Power iteration with two-sided bounds for the Bose–Hubbard model on a star with six arms

The bonds ⟨ij⟩ are 1–2, 1–3, 1–4, 1–5, 1–6, 1–7. N bosons have H = −Σ t(bᵢ†bⱼ + bⱼ†bᵢ) + Σ U nᵢ(nᵢ − 1)/2. Enclose the lowest eigenvalue E₀ for
  (a) N = 2; t = 3; U = 20 on site 1 and 12 elsewhere
  (b) N = 2; t = 1; U = 2
  (c) N = 2; t = 2; U = 3
  (d) N = 2; t = 3; U = −2

Bounds are rounded outwards (lower ones down, upper ones up). Percentages come from the rounded numbers as printed.

(a) Use the symmetric wavefunction ψ of the N positions, labelled by the sites' occupations. A hop from a site with n bosons then carries a factor n. No off-diagonal element is positive, so by Perron–Frobenius some ground state is nonnegative and has every symmetry. Up to the site permutations (2 3 4 5 6 7) and (2 3), the amplitudes (with their weights) are ψ₁ on 2000000 (1), ψ₂ on 1100000 (12), ψ₃ on 0200000 (6), ψ₄ on 0110000 (30). The weight w counts the configurations that share an amplitude, times N!/Π nᵢ!. H is symmetric for the squared norm Σ wψ², and ⟨H⟩ = Σ wψ(Hψ)/Σ wψ². On the amplitudes, H acts as
  (Hψ)₁ = 20ψ₁ − 36ψ₂
  (Hψ)₂ = −3ψ₁ − 3ψ₃ − 15ψ₄
  (Hψ)₃ = −6ψ₂ + 12ψ₃
  (Hψ)₄ = −6ψ₂

For any positive ψ, E₀ lies between the least and the greatest ratio Hψ/ψ (Collatz–Wielandt), taken entry by entry. A well-chosen constant minus H amplifies the ground state. Apply 18 − H repeatedly, removing common factors. Each row gives valid bounds, rounded outwards, with the first entry that sets each, and the best are kept:
ψ | Hψ | least ratio | greatest ratio
(1, 1, 1, 1) | (−16, −21, 6, −6) | −21.0000 (ψ₂) | 6.0000 (ψ₃)
(34, 39, 12, 24) | (−724, −498, −90, −234) | −21.2942 (ψ₁) | −7.5000 (ψ₃)
(668, 600, 153, 333) | (−8240, −7458, −1764, −3600) | −12.4300 (ψ₂) | −10.8108 (ψ₄)
The last ψ has ⟨H⟩ = −96785272/8233348 ≤ −11.7552.

Hence −12.43 ≤ E₀ ≤ −11.7552, a gap of 5.7% of the trial energy's depth below the best unsymmetrized configuration (at 0). Numerically (uncertified) E₀ ≈ −11.7886, so the lower bound has 95% of the slack.

(b) Now
  (Hψ)₁ = 2ψ₁ − 12ψ₂
  (Hψ)₂ = −ψ₁ − ψ₃ − 5ψ₄
  (Hψ)₃ = −2ψ₂ + 2ψ₃
  (Hψ)₄ = −2ψ₂

Apply 3 − H repeatedly:
ψ | Hψ | least ratio | greatest ratio
(1, 1, 1, 1) | (−10, −7, 0, −2) | −10.0000 (ψ₁) | 0.0000 (ψ₃)
(13, 10, 3, 5) | (−94, −41, −14, −20) | −7.2308 (ψ₁) | −4.0000 (ψ₄)
(133, 71, 23, 35) | (−586, −331, −96, −142) | −4.6620 (ψ₂) | −4.0571 (ψ₄)
(985, 544, 165, 247) | (−4558, −2385, −758, −1088) | −4.6275 (ψ₁) | −4.3841 (ψ₂)
The last ψ has ⟨H⟩ = −28871410/6515077 ≤ −4.4314.

Hence −4.6275 ≤ E₀ ≤ −4.4314, a gap of 4.4% of the trial energy's depth below the best unsymmetrized configuration (at 0). Numerically E₀ ≈ −4.4325, so the lower bound has over 99% of the slack.

(c) Now
  (Hψ)₁ = 3ψ₁ − 24ψ₂
  (Hψ)₂ = −2ψ₁ − 2ψ₃ − 10ψ₄
  (Hψ)₃ = −4ψ₂ + 3ψ₃
  (Hψ)₄ = −4ψ₂

Apply 6 − H repeatedly:
ψ | Hψ | least ratio | greatest ratio
(1, 1, 1, 1) | (−21, −14, −1, −4) | −21.0000 (ψ₁) | −1.0000 (ψ₃)
(27, 20, 7, 10) | (−399, −168, −59, −80) | −14.7778 (ψ₁) | −8.0000 (ψ₄)
(561, 288, 101, 140) | (−5229, −2724, −849, −1152) | −9.4584 (ψ₂) | −8.2285 (ψ₄)
The last ψ has ⟨H⟩ = −17700507/1959255 ≤ −9.0343.

Hence −9.4584 ≤ E₀ ≤ −9.0343, a gap of 4.7% of the trial energy's depth below the best unsymmetrized configuration (at 0). Numerically E₀ ≈ −9.0592, so the lower bound has 94% of the slack.

(d) Now
  (Hψ)₁ = −2ψ₁ − 36ψ₂
  (Hψ)₂ = −3ψ₁ − 3ψ₃ − 15ψ₄
  (Hψ)₃ = −6ψ₂ − 2ψ₃
  (Hψ)₄ = −6ψ₂

Apply 6 − H repeatedly:
ψ | Hψ | least ratio | greatest ratio
(1, 1, 1, 1) | (−38, −21, −8, −6) | −38.0000 (ψ₁) | −6.0000 (ψ₄)
(44, 27, 14, 12) | (−1060, −354, −190, −162) | −24.0910 (ψ₁) | −13.1111 (ψ₂)
(662, 258, 137, 117) | (−10612, −4152, −1822, −1548) | −16.0931 (ψ₂) | −13.2307 (ψ₄)
The last ψ has ⟨H⟩ = −26810900/1760296 ≤ −15.2309.

Hence −16.0931 ≤ E₀ ≤ −15.2309, a gap of 6.5% of the trial energy's depth below the best unsymmetrized configuration (at −2). Numerically E₀ ≈ −15.3268, so the lower bound has 89% of the slack.